Four electrons on a ring with a barrier

Four electrons (ħ = m = 1) move in the continuum on a ring of circumference 6, with −3 ≤ x ≤ 3, in the potential v(x) = χ[−0.25, 0.25], where χ is 1 on its interval and 0 elsewhere. They have the softened Coulomb repulsion w(r) = 0.5/√(r² + 1) along the chord r = (6/π)|sin(πΔx/6)|. E is the lowest singlet without flux. What does a flux Φ of half a quantum do?

Bounds, including those on w and one-electron levels, are rounded outwards (lower ones down, upper ones up). Tabulated gaps come from the printed numbers.

The lowest one-electron levels are:
Φ | orbital | free wavenumber | energy to first order in v | certified at least
0 | 1 | 0 | 0 + 0.083 | 0.057
0 | 2, 3 | ±(1/3)π | 0.548 + 0.083 ± 0.080 | 0.551, 0.704
0 | 4, 5 | ±(2/3)π | 2.193 + 0.083 ± 0.069 | 2.207, 2.351
½ | 1, 2 | ±(1/6)π | 0.137 + 0.083 ± 0.082 | 0.137, 0.269
½ | 3, 4 | ±(1/2)π | 1.234 + 0.083 ± 0.075 | 1.241, 1.394
Dropping w gives E ≥ 2 × 0.057 + 2 × 0.551 = 1.216, and w ≥ w(6/π) ≥ 0.231 for each of six pairs raises that to 2.602.

A preliminary trial state gives E ≤ 3.08. Bazley's inequality w ≥ P[P(w + c)⁻¹P]⁻¹P − c holds for any projection P and shift c > 0. If P keeps the orbital products with energy under the cutoff 3.08 + 6c, all others stay at or above 3.08, and a finite matrix gives the bound. Projected singly, the pairs in the orbitals (1,1,2,2), even or odd under exchange, would trade means for harmonic means:
pair | number | ⟨w⟩ | 1/⟨1/(w + 0.02)⟩ − 0.02
(1,1) even | 1 | 0.334 | 0.313
(1,2) odd | 3 | 0.329 − 0.063 ≈ 0.266 | 0.261
(1,2) even | 1 | 0.329 + 0.063 ≈ 0.392 | 0.374
(2,2) even | 1 | 0.337 | 0.310
First order is about 1.216 + 0.334 + 3 × 0.266 + 0.392 + 0.337 ≈ 3.077. The cutoff 3.2 keeps ten singlets and gives 3.035. The best trial state's main configurations in the first eight orbitals have these uncertified weights.
orbitals | energy | in that matrix's lowest state | in the best trial state
(1,1,2,2) | 2 × 0.057 + 2 × 0.551 = 1.216 | 0.9961 | 0.9940
(1,2,2,3) | 0.057 + 2 × 0.551 + 0.704 = 1.863 | 0.0021 | 0.0022
(2,2,3,3) | 2 × 0.551 + 2 × 0.704 = 2.510 | 0.0015 | 0.0014
(1,1,3,3) | 2 × 0.057 + 2 × 0.704 = 1.522 | 0.0001 | 0.0011
(1,2,3,4) | 0.057 + 0.551 + 0.704 + 2.207 = 3.519 | left out | 0.0009
all others | – | 0.0002 | 0.0004

Rayleigh–Ritz gives upper bounds, and gaps are relative to w's effect, 1.86.
c | cutoff | states | lower | upper | gap | time
0.02 | 3.2 | 10 | 3.035 | 3.076 | 2.2% | 30 ms
0.3 | 4.88 | 25 | 3.0694 | 3.0726 | 0.17% | 40 ms
0.7 | 7.28 | 61 | 3.0712 | 3.0723 | 0.059% | 50 ms
1.5 | 12.08 | 187 | 3.072080 | 3.072147 | 0.0036% | 80 ms
3 | 21.08 | 575 | 3.072124 | 3.072140 | 0.00086% | 0.25 s
So 3.072124 ≤ E ≤ 3.072140. Even without w, the enclosures of the orbital energies would leave a gap of 1.1×10⁻⁵. The trial state has ⟨Σw⟩ ≈ 1.85 and largest natural occupations 1.997, 1.996, 0.006, 0.001.

The same method encloses the other states.
state | bound without w | main orbitals and weight | lower | upper | minus E
lowest triplet at Φ = 0 | 1.369 | (1,1,2,3), over 99% | 3.199952 | 3.199981 | [0.127812, 0.127857]
lowest quintet at Φ = 0 | 3.519 | (1,2,3,4), over 99% | 5.266001 | 5.266026 | [2.193861, 2.193902]
lowest singlet at Φ = ½ | 0.812 | (1,1,2,2), over 99% | 2.661375 | 2.661399 | [−0.410765, −0.410725]
lowest triplet at Φ = ½ | 1.784 | (1,1,2,3), over 99% | 3.620276 | 3.620295 | [0.548136, 0.548171]
lowest quintet at Φ = ½ | 3.041 | (1,2,3,4), over 99% | 4.791084 | 4.791114 | [1.718944, 1.718990]
The flux lowers the ground state by between 0.410725 and 0.410765. The ground state is a singlet at both fluxes.

Other repulsions give:
w | ground state at Φ = 0 | at Φ = ½ | shift
0.05/√(r² + 1) | singlet [1.40430, 1.40432] | singlet [1.00073, 1.00077] | [−0.40359, −0.40353]
0.125/√(r² + 1) | singlet [1.68311, 1.68313] | singlet [1.27816, 1.27819] | [−0.40497, −0.40492]
0.25/√(r² + 1) | singlet [2.14701, 2.14703] | singlet [1.73993, 1.73996] | [−0.40710, −0.40705]
0.75/√(r² + 1) | singlet [3.99408, 3.99410] | singlet [3.58026, 3.58030] | [−0.41384, −0.41378]